He⁺ in a spherical cavity with a screening cloud: local-energy bounds

In atomic units, H = −½∇² − 2/r + 0.375 − (1/512)r² acts in the 3D continuum region r < 8, with ψ = 0 at r = 8. The terms after the first two are the potential of a uniform cloud of charge −2 that fills the ball. Bound E, the lowest level with ℓ = 2, from both sides. Levels are counted within that sector.

Bounds, including intermediate ones, are rounded outwards (lower ones down, upper ones up). Gaps and shortfalls come from the printed numbers.

The terms 0.375 − (1/512)r² are at least 0.25. Removing the wall at r = 8 lowers every level, to the Coulomb level n = 2 + 1 = 3, so E ≥ −2²/(2·3²) + 0.25 ≥ 0.02777. A share 0.93 of the kinetic energy holds −2/r above its level n = 3, −(2/9)/0.93. The other 0.07 sees the empty cavity, whose lowest level exceeds 0.2595, so E ≥ 0.07·0.2595 − (2/9)/0.93 + 0.25 ≥ 0.02921. The tangent 2/r ≤ 3/r² + 1/3 turns the empty cavity's Bessel order 5/2 into 1/2. That function's first positive zero exceeds 3.141, so E ≥ 3.141²/128 − 1/3 + 0.25 ≥ −0.006257.

Put r = 8x and write the radial function as r² f(x). On 0 < x < 1,
  Hf = [−x f″ − 6f′ − (32 − 48x + 16x³)f]/(128x).
The boundary condition is f(1) = 0. If f > 0 inside, E lies between the extremes of the local energy e = Hf/f (Barta). For e to stay finite, f needs f′(0) = −(16/3)f(0) (the cusp) and f″(1) = −6f′(1).

For f = a₀ + a₁x + a₂x² + a₃x³ that means 16a₀ + 3a₁ = 0, a₀ + a₁ + a₂ + a₃ = 0 and 3a₁ + 7a₂ + 12a₃ = 0, so f = 15 − 80x + 108x² − 43x³ = (1 − x)(15 − 65x + 43x²). It has a zero between 0 and 1/2, since f(1/2) = −27/8, and gives no bound.

Degree 8 allows:
  f = (1 − x)(33 − 143x + 327x² − 488x³ + 492x⁴ − 323x⁵ + 124x⁶ − 21x⁷) = 33 − 176x + 470x² − 815x³ + 980x⁴ − 815x⁵ + 447x⁶ − 145x⁷ + 21x⁸,
  f′ = −176 + 940x − 2445x² + 3920x³ − 4075x⁴ + 2682x⁵ − 1015x⁶ + 168x⁷,
  f″ = 940 − 4890x + 11760x² − 16300x³ + 13410x⁴ − 6090x⁵ + 1176x⁶,
  128x·Hf = 636x − 3928x² + 12832x³ − 26914x⁴ + 36098x⁵ − 28204x⁶ + 8232x⁷ + 5408x⁸ − 6144x⁹ + 2320x¹⁰ − 336x¹¹,
  e = (318 − 1646x + 4770x² − 8687x³ + 9362x⁴ − 4740x⁵ − 624x⁶ + 2080x⁷ − 992x⁸ + 168x⁹)/(2112 − 9152x + 20928x² − 31232x³ + 31488x⁴ − 20672x⁵ + 7936x⁶ − 1344x⁷).
Expand both polynomials in x^j(1 − x)^(9 − j):
j | numerator | denominator | ratio
0 | 318 | 2112 | 0.1506
1 | 1216 | 9856 | 0.1234
2 | 3050 | 23744 | 0.1285
3 | 5327 | 36416 | 0.1463
4 | 5302 | 37184 | 0.1426
5 | 3563 | 26240 | 0.1358
6 | 1782 | 12864 | 0.1385
7 | 613 | 4096 | 0.1497
8 | 108 | 768 | 0.1406
9 | 9 | 64 | 0.1406
The denominators are positive, so f has no other zero and e is a weighted mean of the ratios. Rows 1 and 0, rounded outwards, prove 0.1233 ≤ E ≤ 0.1506. Subdivision sharpens that to 0.1346 ≤ E ≤ 0.1506, with e least near x = 0.26.

The next level in the sector is Δ ≈ 0.297 higher. Polynomials fitted to flatten e about a numerical solution's energy, checked exactly, give:
degree | lower | upper | gap/Δ | seconds
5 | 0.01 | 0.30 | 0.98 | 0.008
7 | 0.128 | 0.151 | 0.077 | 0.01
9 | 0.13885 | 0.13934 | 0.0016 | 0.02
11 | 0.1390928 | 0.1390954 | 8.8e-6 | 0.03
14 | 0.139094070 | 0.139094091 | 7.1e-8 | 0.03

At E ≈ 0.1391 the eigenfunction's series begins 1 − 5.33x + 14.3x² − 25.8x³ + 34.6x⁴ − 36.0x⁵, and f/33 begins 1 − 5.33x + 14.2x² − 24.7x³ + 29.7x⁴ − 24.7x⁵. The printed f of degree 8 has ⟨r⟩ ≈ 4.405, against 4.386 for the eigenfunction (both uncertified). Its bounds are 0.054 Δ apart, while its mean energy is only 5.3e-5 Δ above E (from unrounded values). The comparison bounds fall short of the best upper bound by 0.37 Δ (free atom), 0.37 Δ (shared kinetic energy) and 0.49 Δ (inverse-square tangent).

Local-energy bounds on the lowest level at four values of ℓ:
ℓ | lower | upper
0 | −1.62647 | −1.62646
1 | −0.13939 | −0.13938
2 | 0.13909 | 0.13910
3 | 0.30541 | 0.30542
So E lies above the lowest levels of ℓ = 0 and 1, and below every level of ℓ = 3.